Ground state of a quantum graph with two independent loops and eleven Dirichlet ends

The wires are AB, AD, BC, CH, DE, DF, DG, FH, GI, GJ, JK, JL, JM, KM, LN, AO, BO, CO, EO, EO, FO, HO, JO, KO, LO, MO of length 1. On each, the Hamiltonian is −d²/dx². At an end marked O, ψ = 0. At the vertices A to N, ψ is continuous and its outgoing slopes add up to zero. Bound the lowest level λ₁.

Bounds are rounded outwards (lower ones down, upper ones up), and the tabulated energies are rounded up. Gaps come from the printed bounds.

The total length is 26, and cutting GI or LN would isolate a part from O, so rearrangement onto an interval with one free end gives λ₁ ≥ π²/2704 ≥ 0.00365.

The torsion function w solves −w″ = 1. Its vertex values, named after the vertices, obey Σ(own − neighbour's)/ℓ = Σℓ/2, summed over a vertex's wires, of lengths ℓ:

6A − 2B − 2D = 3
−2A + 6B − 2C = 3
−2B + 6C − 2H = 3
−A + 4D − E − F − G = 2
−2D + 6E = 3
−2D + 6F − 2H = 3
−2D + 6G − 2I − 2J = 3
−2C − 2F + 6H = 3
−2G + 2I = 1
−2G + 10J − 2K − 2L − 2M = 5
−2J + 6K − 2M = 3
−2J + 6L − 2N = 3
−2J − 2K + 6M = 3
−2L + 2N = 1

So (A, B, C, D, E, F, G, H, I, J, K, L, M, N) = (659, 567, 544, 912, 470, 659, 1196, 567, 1362, 816, 657, 740, 657, 906)/332.

wire | ℓ | w, with x from the first end | maximum | ∫w | ∫w²
AB | 1 | 659/332 + 37x/166 − x²/2 | 2.010 at x = 37/166 | 1.9297 | 3.732
AD | 1 | 659/332 + 419x/332 − x²/2 | 2.747 at D | 2.4493 | 6.049
BC | 1 | 567/332 + 143x/332 − x²/2 | 1.801 at x = 143/332 | 1.7565 | 3.087
CH | 1 | 136/83 + 189x/332 − x²/2 | 1.801 at x = 189/332 | 1.7565 | 3.087
DE | 1 | 228/83 − 69x/83 − x²/2 | 2.747 at D | 2.1647 | 4.835
DF | 1 | 228/83 − 87x/332 − x²/2 | 2.747 at D | 2.4493 | 6.049
DG | 1 | 228/83 + 225x/166 − x²/2 | 3.602 at G | 3.2580 | 10.677
FH | 1 | 659/332 + 37x/166 − x²/2 | 2.010 at x = 37/166 | 1.9297 | 3.732
GI | 1 | 299/83 + x − x²/2 | 4.102 at I | 3.9357 | 15.512
GJ | 1 | 299/83 − 107x/166 − x²/2 | 3.602 at G | 3.1135 | 9.804
JK | 1 | 204/83 + 7x/332 − x²/2 | 2.458 at x = 7/332 | 2.3017 | 5.318
JL | 1 | 204/83 + 45x/166 − x²/2 | 2.495 at x = 45/166 | 2.4267 | 5.895
JM | 1 | 204/83 + 7x/332 − x²/2 | 2.458 at x = 7/332 | 2.3017 | 5.318
KM | 1 | 657/332 + x/2 − x²/2 | 2.104 at x = 1/2 | 2.0622 | 4.254
LN | 1 | 185/83 + x − x²/2 | 2.729 at N | 2.5622 | 6.587
AO | 1 | 659/332 − 493x/332 − x²/2 | 1.985 at A | 1.0758 | 1.487
BO | 1 | 567/332 − 401x/332 − x²/2 | 1.708 at B | 0.9372 | 1.123
CO | 1 | 136/83 − 189x/166 − x²/2 | 1.639 at C | 0.9026 | 1.040
EO | 1 | 235/166 − 76x/83 − x²/2 | 1.416 at E | 0.7912 | 0.794
EO | 1 | 235/166 − 76x/83 − x²/2 | 1.416 at E | 0.7912 | 0.794
FO | 1 | 659/332 − 493x/332 − x²/2 | 1.985 at F | 1.0758 | 1.487
HO | 1 | 567/332 − 401x/332 − x²/2 | 1.708 at H | 0.9372 | 1.123
JO | 1 | 204/83 − 325x/166 − x²/2 | 2.458 at J | 1.3122 | 2.227
KO | 1 | 657/332 − 491x/332 − x²/2 | 1.979 at K | 1.0728 | 1.479
LO | 1 | 185/83 − 287x/166 − x²/2 | 2.229 at L | 1.1978 | 1.850
MO | 1 | 657/332 − 491x/332 − x²/2 | 1.979 at M | 1.0728 | 1.479

For a positive function, the least value of −w″/w is a lower bound (Barta), so λ₁ ≥ 1/max w ≥ 0.2437. As a trial state, w gives λ₁ ≤ ∫w/∫w² ≈ 47.564/108.82, at most 0.4371.

Grounding one more vertex (ψ = 0 there) gives a lowest level of at most λ₂. The new torsion function peaks at 3.666 for A, 3.942 for B, 4 for C, 5/2 for D, 72/19 for E, 3.666 for F, 31/14 for G, 3.942 for H, 2.481 for I, 2.616 for J, 3.655 for K, 3.705 for L, 3.655 for M and 3.923 for N. With G grounded it has A = 3/2, B = 3/2, C = 3/2, D = 3/2, E = 1, F = 3/2, H = 3/2, I = 1/2, J = 10/7, K = 41/28, L = 12/7, M = 41/28, N = 31/14 and peaks at N, so Barta gives λ₂ ≥ 0.451.

The energy of w is 47.564/108.82 ≈ 0.43709, and its variance is 26/108.82 − 0.43709² ≈ 0.04788. Temple's bound is 0.43709 − 0.04788/(0.451 − 0.43709), which leaves nothing. Each further step solves −v″ = w and replaces w by v. The table gives its energy and variance, and Temple's bound both with λ₂ ≥ 0.451 and with λ₂ ≥ 0.687, which an exact count of levels proves.

step | upper | variance | lower, with 0.451 | with 0.687 | smaller gap/upper | time so far
1 | 0.4371 | 0.04788 | no bound | 0.2455 | 44% | 1 ms
2 | 0.41116 | 0.00295 | 0.3371 | 0.4004 | 2.6% | 5 ms
3 | 0.4067 | 0.000557 | 0.3941 | 0.4047 | 0.49% | 8 ms
4 | 0.405793 | 0.0001164 | 0.40321 | 0.40537 | 0.10% | 10 ms